Casimir bounds for Ni₄Cr₂ as an offset stack of two triangles

Sites 1, 3, 4, 6 are Ni²⁺ (s = 1); sites 2, 5 are Cr³⁺ (s = 3/2). H = Σ J Sᵢ·Sⱼ over 9 bonds (model values, cm⁻¹):
J = 20 on 2–4, 3–5
J = 8 on 1–2, 2–3, 4–5, 5–6
J = 4 on 1–3, 4–6
J = −4 on 3–4
Bound E₀, the lowest of its 1296 energies, by splitting H into solvable pieces.

Bounds are rounded outwards (lower ones down, upper ones up). Gaps, the slack and its shares come from the printed numbers.

If H is a sum of pieces, E₀ is at least the sum of their lowest eigenvalues. S(A) sums the spins on the sites A, so S(A)² = Σ s(s+1) + 2Σ Sᵢ·Sⱼ. Two such spins of sizes a and b, coupled to c (written a ⊗ b → c), have S(A)·S(B) = [c(c+1) − a(a+1) − b(b+1)]/2. Images are under (1 6)(2 5)(3 4).

Minimizing each bond, E₀ ≥ −4×8×1×(3/2 + 1) − 2×4×1×(1 + 1) − 2×20×1×(3/2 + 1) − 4×1×1 = −200. That would need S₃·S(1,2,5) = −2 − 2×2.5 = −7, below its minimum −5.

A star is a site with some of its neighbours. A linear program shares the couplings among stars:
  8 S₂·S(1,3,4) ≥ −8×(3/2)×(3 + 1) = −48; likewise S₅·S(3,4,6)
  4 S₃·S(1,5) ≥ −4×1×(5/2 + 1) = −14; likewise S₄·S(2,6)
  8 S₂·S₄ ≥ −8×1×(3/2 + 1) = −20; likewise S₃·S₅
  −4 S₃·S₄ ≥ −4×1×1 = −4
Pairs in several pieces get their full J: 2×8 + 4 = 20 on 2–4 (and pairs equivalent by symmetry). So E₀ ≥ −2×48 − 2×14 − 2×20 − 4 = −168. No weights do better: ⟨Sᵢ·Sⱼ⟩ = −2 on 1–2, 5–6; −1 on 1–3, 4–6; −1.5 on 2–3, 4–5; −2.5 on 2–4, 3–5; 1 on 3–4 obeys all such inequalities at this energy. But it makes S(1,2,3)² = 7.75 + 2×(−2 − 1 − 1.5) = −1.25, below its minimum 0.75.

Adding triangles:
  4 S₂·S(1,3,4) ≥ −4×(3/2)×(3 + 1) = −24; likewise S₅·S(3,4,6)
  2 S(1,2,3)² ≥ 2×(1/2)×(3/2) = 1.5; likewise S(4,5,6)²
  16 S₂·S₄ ≥ −16×1×(3/2 + 1) = −40; likewise S₃·S₅
  −4 S₃·S₄ ≥ −4×1×1 = −4
Pairs in several pieces get their full J: 2×4 = 8 on 1–2, 2–3; 16 + 4 = 20 on 2–4 (and pairs equivalent by symmetry). Subtract the squares' s(s+1) terms, 4×3.75 + 8×2 = 31. So E₀ ≥ −2×24 + 2×1.5 − 2×40 − 4 − 31 = −160. Bicliques such as S(1,4)·S(2,3) gain nothing.

S(A)², S(B)² and S(A)·S(B) commute, so mixed pieces are solvable too, bonded or not:
  8 S₂·S(1,3,4) + 2 S(1,3,4)² is least at 3/2 ⊗ 3 → 3/2: 8×(−6) + 2×12 = −24 [2 images]
  −4 S₃·S(4,6) ≥ −4×1×2 = −8; likewise S₄·S(1,3)
  12 S₂·S₄ ≥ −12×1×(3/2 + 1) = −30; likewise S₃·S₅
  −4 S₃·S₄ ≥ −4×1×1 = −4
Pairs in several pieces get their full J: 4 − 4 = 0 on 1–4; 12 + 8 = 20 on 2–4; 2×4 − 3×4 = −4 on 3–4 (and pairs equivalent by symmetry). Subtract the squares' s(s+1) terms, 12×2 = 24. So E₀ ≥ −2×24 − 2×8 − 2×30 − 4 − 24 = −152.

Any state's mean energy bounds E₀ from above. A collinear state with 2, 5 down frustrates 1–3, 4–6 and gives −2×30 − 4×12 − 4 + 2×4 = −104. In a coupled state Sᵢ acts as gᵢS(A) (projection theorem), with g = 1 at first. Joining A to B adds the energy K times the product S(A)·S(B), where K = Σ J gᵢgⱼ over the bonds between them:
  Align S(1,6) to 2: g = 1/2.
  Align S(2,5) to 3: g = 1/2.
  Align S(3,4) to 2: g = 1/2, inner bonds −4×1 = −4.
  S(2,5) with S(3,4), 3 ⊗ 2 → 1: product (2 − 12 − 6)/2 = −8, K = 2×8×(1/2)×(1/2) + 2×20×(1/2)×(1/2) = 14, energy −112; g scales by (12 − 8)/2 = 2 and −1.
  S(1,6) with S(2,3,4,5), 2 ⊗ 1 → 1: product (2 − 6 − 2)/2 = −3, K = 2×8×(1/2) + 2×4×(−1/2)×(1/2) = 6, energy −18.
So E₀ ≤ −4 − 112 − 18 = −134, with S = 1.

method | certified E₀ | relative gap to −141.61
9 bonds | ≥ −200.00 | 41%
+ 32 stars | ≥ −168.00 | 19%
+ 4 triangles | ≥ −160.00 | 13%
+ 3 bicliques | ≥ −160.00 | 13%
7 pieces as above | ≥ −152.00 | 7.3%
SDP, ⟨O†O⟩ ≥ 0 for O linear in the spins (9 moments, <0.1 s) | ≥ −189.19 | 34%
SDP, O quadratic (75 moments, <0.1 s) | ≥ −142.62 | 0.71%
collinear | ≤ −104.00 | 27%
coupled | ≤ −134.00 | 5.4%
diagonalization (blocks ≤ 56, <0.1 s) | −141.62 to −141.61 | 0

Uncertified ⟨Sᵢ·Sⱼ⟩, averaged over images, in the ground state (coupled state in brackets): −1.90 (−1.50) on 1–2, 0.73 (0.75) on 1–3, −1.45 (−2.00) on 2–3, −2.26 (−2.00) on 2–4, 0.86 (1.00) on 3–4. The last split's slack, −141.61 + 152 = 10.39, divides among its pieces by how far their means in that state (from unrounded correlations) exceed their minima:
piece | mean | minimum | share with images
12 S₂·S₄ | −27.1 | −30 | 56%
−4 S₃·S(4,6) | −6.97 | −8 | 20%
8 S₂·S(1,3,4) + 2 S(1,3,4)² | −23.01 | −24 | 19%
−4 S₃·S₄ | −3.45 | −4 | 5%

Diagonalization finds S = 1 for the ground state. It puts other total spins, led by 0, above −139.38, so at least 2.23 cm⁻¹ higher.